Casimir inequalities for a spin-(1, ½, ½) Heisenberg strip with three sites, two pentagons and one hexagon per cell

Each cell n ∈ ℤ has spins aₙ, bₙ and cₙ of lengths 1, ½ and ½ (ħ = 1), and

H = Σₙ [3 aₙ·bₙ + 4 (aₙ·cₙ + aₙ·bₙ₊₁ + bₙ·cₙ₊₁ + cₙ·aₙ₊₂)].

Bound the ground-state energy per cell, e, in exact rationals by adding angular momenta.

Bounds and percentage ranges are rounded outwards (lower ends down, upper ends up), but a fraction's decimal after ≈ is rounded to the nearest. The gap and percentages come from the printed bounds.

Averaged over n, let x = ⟨aₙ·bₙ⟩, y = ⟨aₙ·cₙ⟩, z = ⟨aₙ·bₙ₊₁⟩, u = ⟨bₙ·cₙ₊₁⟩ and v = ⟨cₙ·aₙ₊₂⟩, so that e = 3x + 4y + 4z + 4u + 4v. A block here is two groups of spins, with one coupling inside each and one between them. The pairs in a group of total length A add up to [A(A + 1) − Σs(s + 1)]/2, and groups of lengths A ≥ B have a scalar product in [−B(A + 1), AB]. A block's lowest level is a linear inequality on the means, and a linear program combines these.

Single bonds give x ≥ −1, y ≥ −1, z ≥ −1, u ≥ −3/4 and v ≥ −1, so e ≥ −3 − 4 − 4 − 3 − 4 = −18.

Blocks of three spins:
- b₂·(a₁ + a₂) ≥ −½×(2 + 1), so x + z ≥ −3/2 (the last optimum had −2).
- b₁·(a₁ + c₂) ≥ −½×(3/2 + 1), so x + u ≥ −5/4 (was −7/4).
- c₁·(a₁ + a₃) ≥ −½×(2 + 1), so y + v ≥ −3/2 (was −2).
- b₂·(a₁ + c₃) ≥ −½×(3/2 + 1), so z + u ≥ −5/4 (was −7/4).
Then e = (3/2)(x + z) + (3/2)(x + u) + 4(y + v) + (5/2)(z + u) ≥ −9/4 − 15/8 − 6 − 25/8 = −53/4 = −13.25. An optimal point is x = −3/4, y = −3/4, z = −3/4, u = −1/2, v = −3/4.

Blocks of four spins:
- c₂·(b₁ + a₂ + a₄) ≥ −½×(5/2 + 1), so y + u + v ≥ −7/4 (was −2).
Then e = 3(x + z) + 3(y + u + v) + (y + v) + (z + u) ≥ −9/2 − 21/4 − 3/2 − 5/4 = −25/2 = −12.5. An optimal point is x = −1/2, y = −1/2, z = −1, u = −1/4, v = −1. Such blocks of five or six gain nothing in x, y, z, u and v alone.

Bring in the uncoupled p = ⟨cₙ·bₙ₊₁⟩ and q = ⟨cₙ·cₙ₊₂⟩, which must cancel in the end:
- b₂·(a₁ + a₂ + c₃) ≥ −½×(5/2 + 1), so x + z + u ≥ −7/4.
- With a₃ + c₃ of length ½ or 3/2, (c₁ + b₄)·(a₃ + c₃) + a₃·c₃ is at least −1 − 1 = −2 or −5/2 + 1/2 = −2, so y + z + v + p + q ≥ −2.
- With b₂ + c₃ of length 0 or 1, −2 c₁·(b₂ + c₃) + b₂·c₃ is at least 0 − 3/4 = −3/4 or −1 + 1/4 = −3/4, so u − 2p − 2q ≥ −3/4.
Then e = (5/2)(x + z) + (1/2)(x + z + u) + (y + z + v + p + q) + 3(y + u + v) + (1/2)(u − 2p − 2q) ≥ −15/4 − 7/8 − 2 − 21/4 − 3/8 = −49/4 = −12.25. An optimal point is x = −3/4, y = −1, z = −3/4, u = −1/4, v = −1/2, p = 1/6, q = 1/12.

All two-group blocks of up to six among nine consecutive spins (ordered a₁, b₁, c₁, a₂, …), with 24 unknowns, give e ≥ −11.2291 from 22 inequalities, a separate certificate that is not printed. The uncoupled p and q were picked with hindsight, by trying subsets of the means in this program's certificate.

From above, take products of blocks in which two groups at full length are coupled to their least total spin. The projection theorem gives the moments, and a bond between blocks has their product. Periods of 1, 2 and 3 cells were searched.
- Single spins, repeated every cell: point a₁ up and b₁, c₁ down. Then x = −1/2, y = −1/2, z = −1/2, u = 1/4 and v = −1/2, so e ≤ −13/2 = −6.5.
- Pairs, repeated every cell: couple a₁ with b₂ to total spin ½, pointing up, so that ⟨a₁·b₂⟩ = −1, ⟨aᶻ₁⟩ = 2/3 and ⟨bᶻ₂⟩ = −1/6; point c₁ down. Then x = −1/9, y = −1/3, z = −1, u = 1/12 and v = −1/3, so e ≤ −20/3 ≈ −6.6667.
- Up to five spins, repeated every cell: couple a₁ with c₁ + b₂ (spin 1) to a singlet, so that, for example, ⟨a₁·c₁⟩ = −1. Then x = 0, y = −1, z = −1, u = 0 and v = 0, so e ≤ −8.

Numerically, locally translation-invariant density matrices on 9 spins certify e ≥ −10.668 (0.7 s for the best cluster tried), and a matrix-product state of bond dimension 32 certifies e ≤ −9.832 (1 s). The gap between the rational bounds −11.2291 (from all two-group blocks) and −8 is 3.23, about 33% of |e| ≈ 9.832. By the numerical bounds, the rational lower bound's own error is 17 to 44% of that gap.

The matrix-product state has x = −0.554, y = −0.475, z = −0.777, u = −0.008, v = −0.783, p = 0.165 and q = 0.143 (uncertified). Its excess over −49/4, which includes its own error, is the sum of each inequality's slack times its multiplier:

inequality | slack | multiplier | product
x + z ≥ −3/2 | 0.169 | 5/2 | 0.423
x + z + u ≥ −7/4 | 0.411 | 1/2 | 0.206
y + z + v + p + q ≥ −2 | 0.273 | 1 | 0.273
y + u + v ≥ −7/4 | 0.484 | 3 | 1.452
u − 2p − 2q ≥ −3/4 | 0.126 | 1/2 | 0.063

These products, from the rounded means, add up to 2.417.

With coupling J on the y, z, u and v bonds, e = 3x + Jy + Jz + Ju + Jv. Leaving out the uncoupled pairs, the inequalities above give:

J | optimal x, y, z, u, v | e ≥
0 to 3 | −1, −1/2, −1/2, −1/4, −1 | −3 − (9/4)J
3 to 12 | −1/2, −1/2, −1, −1/4, −1 | −3/2 − (11/4)J